Weighted clusters for the spin-1 bilinear-biquadratic model on the square lattice, b = 0.8

Spins 1 sit on the infinite square lattice. Its 2D cell has one site (A), and A(1,0) is A shifted by (1,0) cells. Each cell's two bonds are equivalent, with J = 1: A–A(1,0), A–A(0,1).
H = Σ J [Sᵢ·Sⱼ + b (Sᵢ·Sⱼ)²] counts each bond once, with b = 0.8 and ħ = 1. Bound the ground-state energy per site, e.

Bounds are rounded outwards (lower ones down, upper ones up). Unless stated otherwise, gaps and percentages come from the printed numbers.

Let c be the mean of ⟨S·S⟩ over the bonds and q that of ⟨(S·S)²⟩ over the bonds. Then e = 2c + 1.6 q. One bond has S·S = −2, −1, 1 at total spin 0, 1, 2, with levels 1.2, −0.2, 1.8. Term by term, e ≥ −2 × 0.2 = −0.4000.

Any state bounds e from above. These repeat a unit along the given cell vectors, perhaps with commuting or disjoint gates on top, so that interval arithmetic can evaluate them on the infinite lattice.
optimized unit | repeated by | e ≤
two unentangled spins | (1,1) (1,−1) | 1.2 + 10⁻⁶
one 10-site cluster | (3,−1) (1,3) | 1.0412
one 10-site cluster joined by two 3-site and one 2-site gate | (3,−1) (1,3) | 0.9660

For Anderson's cluster bound, spread one cell's total couplings, 2 for c and 1.6 for q, over the matching terms in a cluster, to make an operator W. Averaged over its symmetry copies, ⟨W⟩ = e in the ground state, so e ≥ λ for its lowest eigenvalue λ. The weights can be tuned, and other terms added with weights that cancel over equivalent places, since neither changes that average. These are six of 23 clusters tried with tuned weights, each the best trade-off of bound and simplicity in its size range, except V, picked as a weaker contrast:
I, a square: A, A(1,0), A(1,1), A(0,1)
II, A with its four neighbours: A, A(1,0), A(−1,0), A(0,1), A(0,−1)
III, A with its four neighbours and two further sites: A, A(−1,0), A(1,0), A(0,1), A(0,−1), A(−1,1), A(−1,−1)
IV, a bond with its six neighbours: A, A(1,0), A(−1,0), A(2,0), A(0,1), A(0,−1), A(1,1), A(1,−1)
V, a bond with two of its six neighbours and four further sites: A, A(1,0), A(−1,0), A(2,0), A(−2,0), A(3,0), A(−3,0), A(4,0)
VI, a square with six of its eight neighbours: A, A(1,0), A(1,1), A(0,1), A(−1,0), A(1,2), A(−1,1), A(0,2), A(0,−1), A(2,1)

The table has certified lower bounds on e, with the number of free weights in brackets. The gap is from a row's best bound to the best trial state's energy, relative to 1.1673, that state's depth below the infinite-temperature energy 32/15.
cluster | sites | bonds | equal weights | tuned weights | added pair terms | added four-site terms | gap | seconds
I | 4 | 4 | 0.4311 | none free | none free | none free | 46% | <0.1
II | 5 | 4 | 0.5243 | none free | none free | none free | 38% | <0.1
III | 7 | 8 | 0.4723 | 0.5853 (8) | 0.6035 (18) | 0.6094 (45) | 31% | 0.8
IV | 8 | 9 | 0.4709 | 0.6125 (6) | 0.6592 (12) | 0.6658 (31) | 26% | 2
V | 8 | 7 | 0.0461 | 0.0989 (6) | 0.0990 (18) | 0.0990 (66) | 74% | 25
VI | 10 | 12 | 0.5386 | 0.6561 (10) | 0.7007 (36) | not run | 23% | 36
On VI, tuned weights close 27% of the gap from 0.5386 and added pair terms 10%. The 7 sites of III beat the 8 of V by 0.5104.

Number the sites of VI from 1 to 10. Each row's terms share its weight evenly.
for | terms | equal weight | mean in a ground state of that W | tuned weight
c | 1–2, 2–3 | 1/3 | −0.722 | 0.419
c | 1–4, 3–4 | 1/3 | −0.271 | 0.721
c | 1–5, 3–6 | 1/3 | −0.580 | 0.26
c | 1–9, 3–10 | 1/3 | −0.881 | 0.17
c | 4–7, 4–8 | 1/3 | −0.823 | 0.284
c | 5–7, 6–8 | 1/3 | −0.810 | 0.146
q | 1–2, 2–3 | 4/15 | 1.178 | 0.334
q | 1–4, 3–4 | 4/15 | 1.321 | 0.61
q | 1–5, 3–6 | 4/15 | 1.214 | 0.19
q | 1–9, 3–10 | 4/15 | 1.085 | 0.121
q | 4–7, 4–8 | 4/15 | 1.158 | 0.216
q | 5–7, 6–8 | 4/15 | 1.171 | 0.129
Equal weights let c be −0.881 on 1–9 but −0.271 on the equivalent 1–4. Tuning gives these two terms the weights 0.085 and 0.36, and both means become −0.653 in a mixture of the tuned W's lowest states. For total Sᶻ = 0, 1, 2, 3, 4, W's lowest levels are 0.6561, 0.6561, 0.6561, 0.6794, 0.7406, and no other sector goes below the least of them. With these rounded weights, interval Cholesky factorization proves W ≥ 0.6560, so e ≥ 0.6560. The table's 0.6561 comes from a separate certificate, with the weights tuned to seven decimals.

That optimum still tells apart operators that the lattice makes equivalent. Added terms equalize the sets (a), (b) and (c) in turn, each the best of up to four tried, using 14 of the 26 further free weights.
set | added terms | mean just before its turn | weight
(a) | S·S on 1–3 | 0.074 | 0.024
(a) | S·S on 1–7, 3–8 | 0.424 | 0.015
(a) | S·S on 2–4 | 0.344 | 0.029
(a) | S·S on 2–9, 2–10 | −0.029 | −0.036
(a) | S·S on 4–5, 4–6 | 0.129 | 0.023
(a) | S·S on 5–9, 6–10 | −0.070 | −0.031
(a) | S·S on 7–8 | −0.541 | −0.024
(b) | (S·S)² on 1–3 | 1.315 | 0.026
(b) | (S·S)² on 1–7, 3–8 | 1.342 | 0.026
(b) | (S·S)² on 2–4 | 1.327 | 0.025
(b) | (S·S)² on 2–9, 2–10 | 1.229 | −0.042
(b) | (S·S)² on 4–5, 4–6 | 1.335 | 0.039
(b) | (S·S)² on 5–9, 6–10 | 1.183 | −0.041
(b) | (S·S)² on 7–8 | 1.114 | −0.033
(c) | S·S on 1–8, 3–7 | −0.167 | −0.008
(c) | S·S on 2–5, 2–6 | −0.367 | −0.033
(c) | S·S on 4–9, 4–10 | −0.023 | 0.041
The twelve earlier weights are now 0.346, 0.682, 0.279, 0.203, 0.385, 0.105, 0.28, 0.502, 0.238, 0.159, 0.326, 0.095. With this rounding, W ≥ 0.6927, so e ≥ 0.6927, a gain of 0.0367. With unrounded weights, the three steps bring 55%, 28% and 17% of the gain. The table's 0.7007 comes from a separate certificate, with all 36 free weights tuned to seven decimals.

The best lower bound is the table's entry for VI with added pair terms, whose certificate isn't printed. So 0.7007 ≤ e ≤ 0.9660, which is 0.2340 to 0.4993 below the unentangled state's 1.2. Diagonalizing 12 sites with periods (4,0) (1,3) gives an uncertified 0.8971.
uncertified mean | optimum of cluster VI | best trial state | difference × coefficient in e
c | −0.6765 | −0.9568 | −0.5606
q | 1.2837 | 1.7997 | 0.8256
The last column adds up to 0.2650, which differs from cluster VI's gap of 0.2653 owing to rounding.

Retuning cluster IV, without added terms, at other values of b gives these bounds, beside its uncertified means:
b | e ≥ | c | q
0.2 | −1.5965 | −1.24 | 2.23
0.4 | −0.7212 | −1.22 | 2.14
0.6 | 0.0848 | −0.88 | 1.54
1 | 1.0795 | −0.60 | 1.13
1.2 | 1.5253 | −0.55 | 1.10
1.6 | 2.3861 | −0.50 | 1.06
Used as a trial state at another b, the original ground state has energy e + (2q)(b − 0.8), which can't be below that row's bound. Since e ≤ 0.9660, b = 0.4 gives q ≤ (−0.7212 − 0.9660)/(−0.8) ≤ 2.109.